5-state Potts model on the hcp lattice, with J₁, J₁′, J₂ and J₃

The infinite hcp lattice consists of the integer points (x, y, z) with x − y ≡ 0 mod 3 for even z and x − y ≡ 1 mod 3 for odd z, with metric R² = x² + xy + y² + 2z². Each site has one of 5 colours s, and H = Σ J δ(sᵢ, sⱼ), counting each pair once, with couplings labelled by symmetry class.

class | R² | example | pairs per site
1 | 3 | (0,0,0) to (1,1,0), Δz = 0 | 3
1′ | 3 | (0,0,0) to (1,0,1), Δz = ±1 | 3
2 | 6 | (0,0,0) to (0,2,1) | 3
3 | 8 | (0,0,0) to (0,0,2) | 1

Bound the ground-state energy per site, E₀, for (J₁, J₁′, J₂, J₃) = (5, −5, −2, −1), (5, −5, −2, 3), (3, −1, 1, 2), (5, −3, 1, −2), (8, 5, −2, 4) and (12, 9, −3, 8).

With spatial averages P = ⟨δ(sᵢ, sⱼ)⟩, the energy per site is E = 3J₁P₁ + 3J₁′P₁′ + 3J₂P₂ + J₃P₃. An inequality that holds in every state of a small cluster can be averaged over all the cluster's symmetry images. That makes it a linear constraint on these moments in any configuration, periodic or not. Below, a, b, c, … are the values on a cluster's sites, in order, and brackets give the classes of their pairs. Each step adds a constraint that the last optimum violates, and minimizes E again. The steps were picked from a wider search, with the final certificate known.

For (5, −5, −2, −1), E = 15P₁ − 15P₁′ − 6P₂ − P₃. Term by term, E ≥ −22 at the moments (P₁, P₁′, P₂, P₃) = (0, 1, 1, 1).
On the equilateral triangle a (0,0,0), b (1,1,0), c (1,0,1) [ab in class 1; ac, bc in 1′], weights 1, 1, −1 give ⟨Σ N²⟩ = 3 + 2P₁ − 4P₁′ ≥ 1, or L₁ = 1 + P₁ − 2P₁′ ≥ 0. Here N is the total weight of the sites of one colour, and 5 integers with a given sum have the least Σ N² when as equal as possible. It was −1 at the last optimum; now linear programming gives E ≥ −29/2 at (0, 1/2, 1, 1).
On the right triangle a (0,0,0), b (1,1,0), c (0,2,1) [ab in 1; bc in 1′; ac in 2], weights 1, 1, −1 give ⟨Σ N²⟩ = 3 + 2P₁ − 2P₁′ − 2P₂ ≥ 1, or L₂ = 1 + P₁ − P₁′ − P₂ ≥ 0. It was −1/2; now E ≥ −23/2 at (0, 1/2, 1/2, 1).
On the regular tetrahedron a (2,−1,0), b (0,0,0), c (1,1,0), d (1,0,1) [ab, ac, bc in 1; ad, bd, cd in 1′], weights 1, 1, 1, −1 give ⟨Σ N²⟩ = 4 + 6P₁ − 6P₁′ ≥ 1+1, or L₃ = 1 + 3P₁ − 3P₁′ ≥ 0. It was −1/2; now E ≥ −10 at (0, 1/3, 2/3, 1).
On a (0,0,0), b (1,1,0), c (−1,2,0), d (1,0,1), e (0,2,1) [ab, ac, bc, de in 1; ad, bd, be, ce in 1′; ae, cd in 2], weights 1, 1, 1, −1, −1 give ⟨Σ N²⟩ = 5 + 8P₁ − 8P₁′ − 4P₂ ≥ 1, or L₄ = 1 + 2P₁ − 2P₁′ − P₂ ≥ 0. It was −1/3; now E ≥ −8 at (0, 1/3, 1/3, 1).
The certificate is E + 8 = L₃ + 6L₄ + (1 − P₃), in which no term is negative. From above, a search of periodic cells suggests colour 1 where x + y ≡ 0 mod 3; colour 2 for 2; otherwise colour 3 (6-site cell). Per cell 0 of 18, 6 of 18, 6 of 18 and 6 of 6 pairs are alike, which matches the optimum, so E₀ = −8.
Relative to the ordering energy (a uniformly random configuration’s energy minus this one’s), −7/5 + 8 = 33/5, the gap went 212%, 98%, 53%, 30%, 0, and dropping one constraint reopens it to 7.6% (L₃) or 30% (L₄). For general couplings the multipliers are 2J₂ − J₁′ on L₃, −3J₂ on L₄, 3J₁ + 3J₁′ on P₁ and −J₃ on (1 − P₃). Varying J₁′ alone, the proof holds for −5 ≤ J₁′ ≤ −4. Above −4 the structure is beaten by colour 1 at (0,0,0), (0,2,1); colour 2 at (1,1,0), (1,3,1); colour 3 at (0,3,0), (2,1,1); otherwise colour 4, with periods (0,0,2), (2,2,0), (−2,4,0) (8-site cell), with moments (0, 0, 1, 1).

For (5, −5, −2, 3), E = 15P₁ − 15P₁′ − 6P₂ + 3P₃. With L₁ to L₄, E ≥ −7 at (0, 1/3, 1/3, 0).
The certificate is E + 7 = L₃ + 6L₄ + 3P₃. Take colour 1 where 2x − z ≡ 0, 1 mod 6; colour 2 for 3, 4; otherwise colour 3 (6-site cell). Per cell 0 of 18, 6 of 18, 6 of 18 and 0 of 6 pairs are alike, which matches the optimum, so E₀ = −7.
Relative to the ordering energy, −3/5 + 7 = 32/5, dropping one constraint reopens the gap to 7.8% (L₃) or 31% (L₄). The simpler choice of colour 1 everywhere has moments (1, 1, 1, 1), so the certificate's nonzero terms are L₃ = 1 and P₃ = 1, and it lies 1 + 3·1 = 4 above the lower bound.

For (3, −1, 1, 2), E = 9P₁ − 3P₁′ + 3P₂ + 2P₃. With L₁ to L₄, E ≥ −1 at (0, 1/3, 0, 0).
The certificate is E + 1 = L₃ + 6P₁ + 3P₂ + 2P₃. Take colour 1 at (0,0,0), (1,0,1); colour 2 at (3,0,0), (0,2,3); colour 3 at (0,3,0), (0,2,1); otherwise colour 4, with periods (1,1,2), (1,1,−2), (−2,4,0) (8-site cell). Per cell 0 of 24, 8 of 24, 0 of 24 and 0 of 8 pairs are alike, which matches the optimum, so E₀ = −1.
Relative to the ordering energy, 11/5 + 1 = 16/5, dropping one constraint reopens the gap to 16% (L₃). As P₁′ = 1/3 − (1/3)L₃ + P₁, any configuration within ε of E₀ has 1/3 − (1/3)ε ≤ P₁′ ≤ 1/3 + (1/6)ε.

For (5, −3, 1, −2), E = 15P₁ − 9P₁′ + 3P₂ − 2P₃. With L₁ to L₄, E ≥ −5 at (0, 1/3, 0, 1).
The certificate is E + 5 = 3L₃ + 6P₁ + 3P₂ + 2(1 − P₃). Take colour 1 at (0,0,0), (2,1,1); colour 2 at (1,1,0), (1,0,1); colour 3 at (0,3,0), (1,3,1); otherwise colour 4, with periods (0,0,2), (2,2,0), (−2,4,0) (8-site cell). Per cell 0 of 24, 8 of 24, 0 of 24 and 8 of 8 pairs are alike, which matches the optimum, so E₀ = −5.
Relative to the ordering energy, 7/5 + 5 = 32/5, dropping one constraint reopens the gap to 23% (L₃). For general couplings the multipliers are −J₁′ on L₃, 3J₁ + 3J₁′ on P₁, 3J₂ on P₂ and −J₃ on (1 − P₃). Varying J₂ alone, the proof holds for J₂ ≥ 0. Below 0 the structure is beaten by colour 1 where x + y ≡ 0 mod 3; colour 2 for 2; otherwise colour 3 (6-site cell), with moments (0, 1/3, 1/3, 1).

For (8, 5, −2, 4), E = 24P₁ + 15P₁′ − 6P₂ + 4P₃. With L₁ to L₄, E ≥ −6 at (0, 0, 1, 0).
On (0,0,0), (0,2,1), (0,0,2) [ab, bc in 2; ac in 3], weights 1, −1, 1 give ⟨Σ N²⟩ = 3 − 4P₂ + 2P₃ ≥ 1, or L₅ = 1 − 2P₂ + P₃ ≥ 0. It was −1; now E ≥ −3 at (0, 0, 1/2, 0).
On the tetrahedron a (0,0,0), b (1,1,0), c (1,0,1), d (−1,2,2) [ab in 1; ac, bc in 1′; cd in 2; ad, bd in a further class 5, with R² = 11], weights 1, 1, 1, −1 give ⟨Σ N²⟩ = 4 + 2P₁ + 4P₁′ − 2P₂ − 4P₅ ≥ 1+1, or 1 + P₁ + 2P₁′ − P₂ − 2P₅ ≥ 0. On a (2,−1,0), b (0,0,0), c (1,1,0), d (1,0,1), e (2,−1,2), f (0,0,2), g (1,1,2) [ab, ac, bc, ef, eg, fg in 1; ad, bd, cd, de, df, dg in 1′; ae, bf, cg in 3; af, ag, be, bg, ce, cf in 5], unit weights give ⟨Σ N²⟩ = 7 + 12P₁ + 12P₁′ + 6P₃ + 12P₅ ≥ 4+4+1+1+1, or −2 + 6P₁ + 6P₁′ + 3P₃ + 6P₅ ≥ 0. Adding these two with weights 3 and 1 cancels P₅ and leaves L₆ = 1 + 9P₁ + 12P₁′ − 3P₂ + 3P₃ ≥ 0. It was −1/2; now E ≥ −8/3 at (0, 0, 2/3, 1/3).
The certificate is E + 8/3 = 2L₅ + (2/3)L₆ + 18P₁ + 7P₁′. Take colour 1 at (0,0,0), (0,2,1), (1,0,3), (3,0,4); colour 2 at (1,0,−1), (3,0,0), (0,0,2), (0,2,3); colour 3 at (0,2,−1), (1,0,1), (3,0,2), (0,0,4); colour 4 at (2,1,−1), (0,3,0), (2,1,1), (0,3,2), (2,1,3), (0,3,4); otherwise colour 5, with periods (2,2,0), (−2,4,0), (0,0,6) (24-site cell). Per cell 0 of 72, 0 of 72, 54 of 72 and 12 of 24 pairs are alike, and the moments are (0, 0, 3/4, 1/2), so −8/3 ≤ E₀ ≤ −5/2. The gap, (2/3)·(1/4) = 1/6, comes from L₆ = 1/4. The search did not close it.
Relative to the ordering energy, 37/5 + 5/2 = 99/10, the gap went 35%, 5.1%, 1.7%, and dropping one constraint widens it to 8.4% (L₅) or 5.1% (L₆). The simpler choice of colour 1 where 2x − z ≡ 0 mod 5; colour 2 for 4; colour 3 for 3; colour 4 for 1; otherwise colour 5 (10-site cell) has moments (0, 0, 1/3, 0), so the certificate's nonzero term is L₅ = 1/3, and it lies 2·(1/3) = 2/3 above the lower bound.

For (12, 9, −3, 8), E = 36P₁ + 27P₁′ − 9P₂ + 8P₃. With L₁ to L₆, E ≥ −27/8 at (0, 1/24, 1/2, 0).
The certificate is E + 27/8 = (9/8)L₅ + (9/4)L₆ + (63/4)P₁ + (1/8)P₃. Take colour 1 where 2x − z ≡ 0 mod 5; colour 2 for 4; colour 3 for 3; colour 4 for 1; otherwise colour 5 (10-site cell). Per cell 0 of 30, 0 of 30, 10 of 30 and 0 of 10 pairs are alike, and the moments are (0, 0, 1/3, 0), so −27/8 ≤ E₀ ≤ −3. The gap, (9/8)·(1/3) = 3/8, comes from L₅ = 1/3. The search did not close it.
Relative to the ordering energy, 62/5 + 3 = 77/5, the gap is 2.4%, and dropping one constraint widens it to 6.5% (L₅) or 9.7% (L₆). The simpler choice of colour 1 at (0,0,0), (0,2,1); colour 2 at (1,1,0), (1,3,1); colour 3 at (0,3,0), (2,1,1); otherwise colour 4, with periods (0,0,2), (2,2,0), (−2,4,0) (8-site cell) has moments (0, 0, 1, 1), so the certificate's nonzero terms are L₆ = 1 and P₃ = 1, and it lies (9/4)·1 + (1/8)·1 = 19/8 above the lower bound.

The searches whose results were kept took 0.8 s.